Building the Kantorovich potential of four electrons on 11 sites of a simple cubic lattice

A finite lattice model has four electrons, at most one per site. The sites are A (2,0,0), B (1,1,0), C (2,1,0), D (1,0,1), E (2,0,1), F (0,1,1), G (1,1,1), H (2,1,1), J (2,2,1), K (3,2,1), L (2,1,2). The softened Coulomb pair energy 500/√(r² + 9) is rounded to w = 158, 151, 144, 139, 134, 129, 121, 115 at squared distances r² = 1, 2, 3, 4, 5, 6, 8, 10. The mean occupations are ρ = A 0.3, B 0.5, C 0.4, D 0.3, E 0.2, F 0.4, G 0.4, H 0.3, J 0.5, K 0.4, L 0.3. A plan is a mixture of configurations (lists of occupied sites) with these means, and V is the least mean repulsion of any plan. No quantum state with these occupations has less.

The pair energies are
    B   C   D   E   F   G   H   J   K   L
A 151 158 151 158 129 144 151 134 129 134
B     158 151 144 151 158 151 144 129 134
C         144 151 134 151 158 151 144 139
D             158 151 158 151 134 121 144
E                 134 151 158 139 134 151
F                     158 139 134 115 134
G                         158 151 134 151
H                             158 151 158
J                                 158 151
K                                     144

Given any potential u on the sites, call a configuration's repulsion minus its sum of u its net energy. If c is the lowest of the 330 net energies, averaging gives V ≥ c + Σ u_i ρ_i. Start from the Hartree potential Σ_{j≠i} w_ij ρ_j, rounded: u = A 529, B 515, C 536, D 538, E 557, F 498, G 545, H 567, J 511, K 491, L 531. The lowest is CEFH, with c = 874 − 536 − 557 − 498 − 567 = −1284, so V ≥ −1284 + 2101.9 = 817.9.

If every lowest configuration has at most k electrons in a set S, but ρ(S) > k, raising u on S by δ gains δ(ρ(S) − k), until a fuller configuration ties. Each step scans many sets for an S with a large gain. It lists the configurations that are lowest, then one that ties with them soonest and its present net energy. A site written twice counts double, and is raised by 2δ.
1. S = ABCJ has ρ = 1.7 but gets 1 from CEFH. AEFJ has 2 there, at 828 − 529 − 557 − 498 − 511 = −1267, so δ = 17. Now u = (546, 532, 553, 538, 557, 498, 545, 567, 528, 491, 531), c = −1301, V ≥ 829.8.
2. S = BDFG has ρ = 1.6 but gets 1 from AEFJ, CEFH. ADGJ has 2 there, at 872 − 546 − 538 − 545 − 528 = −1285, so δ = 16. Now u = (546, 548, 553, 554, 557, 514, 561, 567, 528, 491, 531), c = −1317, V ≥ 839.4.
3. S = BCFGJK has ρ = 2.6 but gets 2 from ADGJ, AEFJ, BDEJ, CEFH. CEFJ has 3 there, at 843 − 553 − 557 − 514 − 528 = −1309, so δ = 8. Now u = (546, 556, 561, 554, 557, 522, 569, 567, 536, 499, 531), c = −1333, V ≥ 844.2.
4. S = HJKL has ρ = 1.5 but gets 1 from ADGJ, AEFJ, BDEJ, CEFH, CEFJ. AFHJ has 2 there, at 845 − 546 − 522 − 567 − 536 = −1326, so δ = 7. Now u = (546, 556, 561, 554, 557, 522, 569, 574, 543, 506, 538), c = −1340, V ≥ 847.7.
5. S = BCFGHJKL has ρ = 3.2 but gets at most 3 from ADGJ, AEFJ, AFHJ, BDEJ, CEFH, CEFJ. BCGL has 4 there, at 891 − 556 − 561 − 569 − 538 = −1333, so δ = 7. Now u = (546, 563, 568, 554, 557, 529, 576, 581, 550, 513, 545), c = −1361, V ≥ 849.1.
6. S = JKL has ρ = 1.2 but gets at most 1 from AFHJ, BCGL, CEFH, CEFJ, CFHL. ABJL has 2 there, at 848 − 546 − 563 − 550 − 545 = −1356, so δ = 5. Now u = (546, 563, 568, 554, 557, 529, 576, 581, 555, 518, 550), c = −1366, V ≥ 850.1.
7. S = BDFGJK has ρ = 2.5 but gets at most 2 from ABJL, AFHJ, BCGL, CEFJ, CFHL. BDHJ has 3 there, at 889 − 563 − 554 − 581 − 555 = −1364, so δ = 2. Now u = (546, 565, 568, 556, 557, 531, 578, 581, 557, 520, 550), c = −1370, V ≥ 851.1.
8. S = FKL has ρ = 1.1 but gets at most 1 from ABJL, AFHJ, BCGL, BDHJ, BDJL, BEGJ, BEGK, CDGJ, CDGK, CEFJ. AFJL has 2 there, at 816 − 546 − 531 − 557 − 550 = −1368, so δ = 2. Now u = (546, 565, 568, 556, 557, 533, 578, 581, 557, 522, 552), c = −1372, V ≥ 851.3.
9. S = BCHJK has ρ = 2.1 but gets at most 2 from ABJL, AFHJ, AFJL, BCGL, BDJL, BDKL, BEGK, CDGK, CEFJ, CFHL. BDHJ has 3 there, at 889 − 565 − 556 − 581 − 557 = −1370, so δ = 2. Now u = (546, 567, 570, 556, 557, 533, 578, 583, 559, 524, 552), c = −1376, V ≥ 851.5.
10. S = BCFGHJJKKL has ρ = 4.1 but gets 4 from ABJL, AFHJ, BCGL, BDHJ, BDHK, BDJL, BDKL, BEGK, CDGK, CEFJ, CFHL. BCJL has 5 there, at 877 − 567 − 570 − 559 − 552 = −1371, so δ = 5. Now u = (546, 572, 575, 556, 557, 538, 583, 588, 569, 534, 557), c = −1396, V ≥ 852.

The lowest configurations can now be mixed into ρ, and such a plan attains the bound:
probability | configuration | repulsion | sum of u
0.2 | AFHJ | 129 + 151 + 134 + 139 + 134 + 158 = 845 | 2241
0.2 | CDGK | 144 + 151 + 144 + 158 + 121 + 134 = 852 | 2248
0.1 | ABJL | 151 + 134 + 134 + 144 + 134 + 151 = 848 | 2244
0.1 | BCGL | 158 + 158 + 134 + 151 + 139 + 151 = 891 | 2287
0.1 | BDJL | 151 + 144 + 134 + 134 + 144 + 151 = 858 | 2254
0.1 | BEGK | 144 + 158 + 129 + 151 + 134 + 134 = 850 | 2246
0.1 | BFHK | 151 + 151 + 129 + 139 + 115 + 151 = 836 | 2232
0.1 | CEFJ | 151 + 134 + 151 + 134 + 139 + 134 = 843 | 2239
Hence V = 0.2·845 + 0.2·852 + 0.1·848 + 0.1·891 + 0.1·858 + 0.1·850 + 0.1·836 + 0.1·843 = 852, which is 198.73 below the mean field, Σ_{i<j} w_ij ρ_i ρ_j = 1050.73. Relative to that 198.73, the gap was 17% initially, 6.3% after step 2, 1.5% after step 5, 0.35% after step 8 and 0.25% after step 9.

An error in the potential leaves the bound valid, at this price:
change | a lowest configuration | change in c | change in Σ u_i ρ_i | loss
u_B + 5 | ABJL | −5 | 2.5 | 2.5
u_B − 5 | AFHJ | 0 | −2.5 | 2.5
u_C + 5 | BCGL | −5 | 2 | 3
u_C − 5 | ABJL | 0 | −2 | 2
u_G + 5 | BCGL | −5 | 2 | 3
u_G − 5 | ABJL | 0 | −2 | 2
u_A + 5 | ABJL | −5 | 1.5 | 3.5
u_A − 5 | BCGL | 0 | −1.5 | 1.5